Exactly solvable pieces for the SU(3) Heisenberg model on a bond-depleted square lattice, J = (1, 1, 1)

SU(3) spins, each with three colours, sit on an infinite square lattice with 1/4 of its bonds removed. Its 2D cell has eight sites (A1, A2, B1, B2, C1, C2, D1, D2), and D2(−1,0) is D2 shifted by (−1,0) cells. Each cell's twelve bonds form three symmetry classes:
class 1, J₁ = 1: A1–C1, A1–C2, A2–C1, A2–C2 (making squares)
class 2, J₂ = 1: B1–D1, B1–D2, B2–D1, B2–D2(−1,0) (making chains)
class 3, J₃ = 1: A1–B1, A1–B2, A2–B1(−1,−1), A2–B2(0,−1) (making chains)
H = Σ J Pᵢⱼ counts each bond once, and Pᵢⱼ swaps two sites' colours. Bound the ground-state energy per site, e.

Decimal bounds are rounded outwards (lower ones down, upper ones up). Gaps and percentages come from the printed numbers.

Let pₖ be the mean of ⟨P⟩ over class k. The classes have 1/2, 1/2 and 1/2 bonds per site, so e = (1/2)p₁ + (1/2)p₂ + (1/2)p₃. An operator inequality on a small piece, averaged over its symmetry copies, constrains p₁, p₂ and p₃ in any state. Minimizing e under such constraints gives a lower bound. A piece's sites are numbered as listed. The sum C of all swaps within a set equals Σ (column − row) over the boxes of its Young diagram, which has at most three rows, and subsets' diagrams combine by the Littlewood–Richardson rule. Diagrams are given by row lengths, in the order of the C terms.

Single bonds allow −1 ≤ p₁, p₂, p₃ ≤ 1, so e ≥ −3/2, with the optimum p = (−1, −1, −1).

Stars.
(a) On the three-arm star {A1, B1, C1, C2}, P₁₂+P₁₃+P₁₄ = C(1…4) − C(2…4) has minimum −2, at [2,1,1] [2,1] (C = −2, 0), and next −1, at [3,1] [3] (C = 2, 3). Its bonds 1–3, 1–4 (class 1) and 1–2 (class 3) give 2p₁ + p₃ ≥ −2, which the last optimum's −3 violates.
(b) The three-arm star {B1, A1, D1, D2} has the levels of (a). Its bonds 1–3, 1–4 (class 2) and 1–2 (class 3) give 2p₂ + p₃ ≥ −2, which the last optimum's −3 violates.
By (a) and (b), e = (1/4)(2p₁ + p₃) + (1/4)(2p₂ + p₃) ≥ −1/2 − 1/2 = −1, now at p = (−1, −1, 0).

Complete multipartite pieces.
(c) On the square {A1, A2, C1, C2} (opposite corners first), P₁₃+P₁₄+P₂₃+P₂₄ = C(1…4) − C(3,4) − C(1,2) has minimum −2, at [2,1,1] [2] [1,1] (C = −2, 1, −1) and [2,2] [2] [2] (C = 0, 1, 1), up to swapping like groups of sites, and next 0, for example at [2,1,1] [1,1] [1,1] (C = −2, −1, −1). Its four bonds of class 1 give 4p₁ ≥ −2, which the last optimum's −4 violates.
The new optimum also rests on a piece of an earlier kind.
(d) On the four-arm star {B1, A1, D1, D2, A2(1,1)}, P₁₂+P₁₃+P₁₄+P₁₅ = C(1…5) − C(2…5) has minimum −2, at [2,2,1] [2,2] (C = −2, 0) and [3,1,1] [3,1] (C = 0, 2), and next −1, at [4,1] [4] (C = 5, 6). Its bonds 1–3, 1–4 (class 2) and 1–2, 1–5 (class 3) give 2p₂ + 2p₃ ≥ −2, which the last optimum's −2 just meets.
By (d) and (c), e = (1/4)(2p₂ + 2p₃) + (1/8)(4p₁) ≥ −1/2 − 1/4 = −3/4, now at p = (−1/2, −1/2, −1/2).

Trial states give upper bounds.
A group of n sites, antisymmetrized in n colours, has P = −1 inside. Between groups of n and m sites with s colours in common, ⟨P⟩ = s/(nm).
Colour {A1, C1} with 1,2, {A2, C2} with 1,3, {B1, D2} with 2,3, {B2, D1} with 1,3, {A1(0,1), C1(0,1)} with 1,3, {A2(0,1), C2(0,1)} with 1,2, {B1(0,1), D2(0,1)} with 2,3 and {B2(0,1), D1(0,1)} with 1,2, and repeat by (1,1) and (1,−1). Then p₁ = (4 × (−1) + 4 × 1/4)/8 = −3/8, p₂ = (4 × (−1) + 4 × 1/4)/8 = −3/8 and p₃ = 1/4, so e ≤ −1/4 = −0.25.
Colour {A1, B1, D1} with 1,2,3, {A2, C1, C2} with 1,2,3 and {B2, D2(−1,0)} with 1,2, and repeat in every cell. Then p₁ = (2 × (−1) + 2 × 1/3)/4 = −1/3, p₂ = (2 × (−1) + 2 × 1/3)/4 = −1/3 and p₃ = (−1 + 3 × 1/3)/4 = 0, so e ≤ −1/3 < −0.3333.
Random colours have e = 1/2, and the second state gains 5/6 on that.

Each row keeps the pieces above it, except in the last column. Gaps run from the exact fractions above to the −1/3 of the second state, relative to that gain.
pieces added | inequalities kept for these pieces (the strongest for each left side) | e ≥ | gap | e ≥ from these and single bonds
single bonds | 6 | −1.5000 | 140% | −1.5000
stars | 9 | −1.0000 | 80% | −1.0000
complete multipartite pieces | 2 | −0.7500 | 50% | −0.7500
The last column also rests on:
  2p₂ + 2p₃ ≥ −2, from equal weights on the square {A1, D1, B1, B2} (opposite corners first)
  for complete multipartite pieces, e = (1/8)(4p₁) + (1/4)(2p₂ + 2p₃) ≥ −1/4 − 1/2 = −3/4
Of the inequalities kept in all rows together, six aren't printed above, as no bound in the table needs them.

So −0.7500 ≤ e ≤ −0.3333. The second state leaves slack 4/3 in (d) and 2/3 in (c). Multiplied by 1/4 and 1/8, that is 80% and 20% of the gap of 5/12. With e ≤ −1/3, single bonds and the lettered inequalities force −0.500 ≤ p₁ ≤ 0.334; p₂ ≤ 0.834; p₃ ≤ 0.834.

With unweighted pieces alone, the bound depends on the number of colours as follows:
colours | inequalities that decide | e ≥
2 | 2p₁ + p₃ ≥ −1 (three-arm star); 2p₂ + p₃ ≥ −1 (three-arm star) | −1/2
3 | 2p₂ + 2p₃ ≥ −2 (four-arm star); 4p₁ ≥ −2 (square) | −3/4
4 | p₂ ≥ −1 (bond); 2p₁ + 2p₃ ≥ −3 (four-arm star) | −5/4
5, 6 or 8 | p₁ ≥ −1 (bond); p₂ ≥ −1 (bond); p₃ ≥ −1 (bond) | −3/2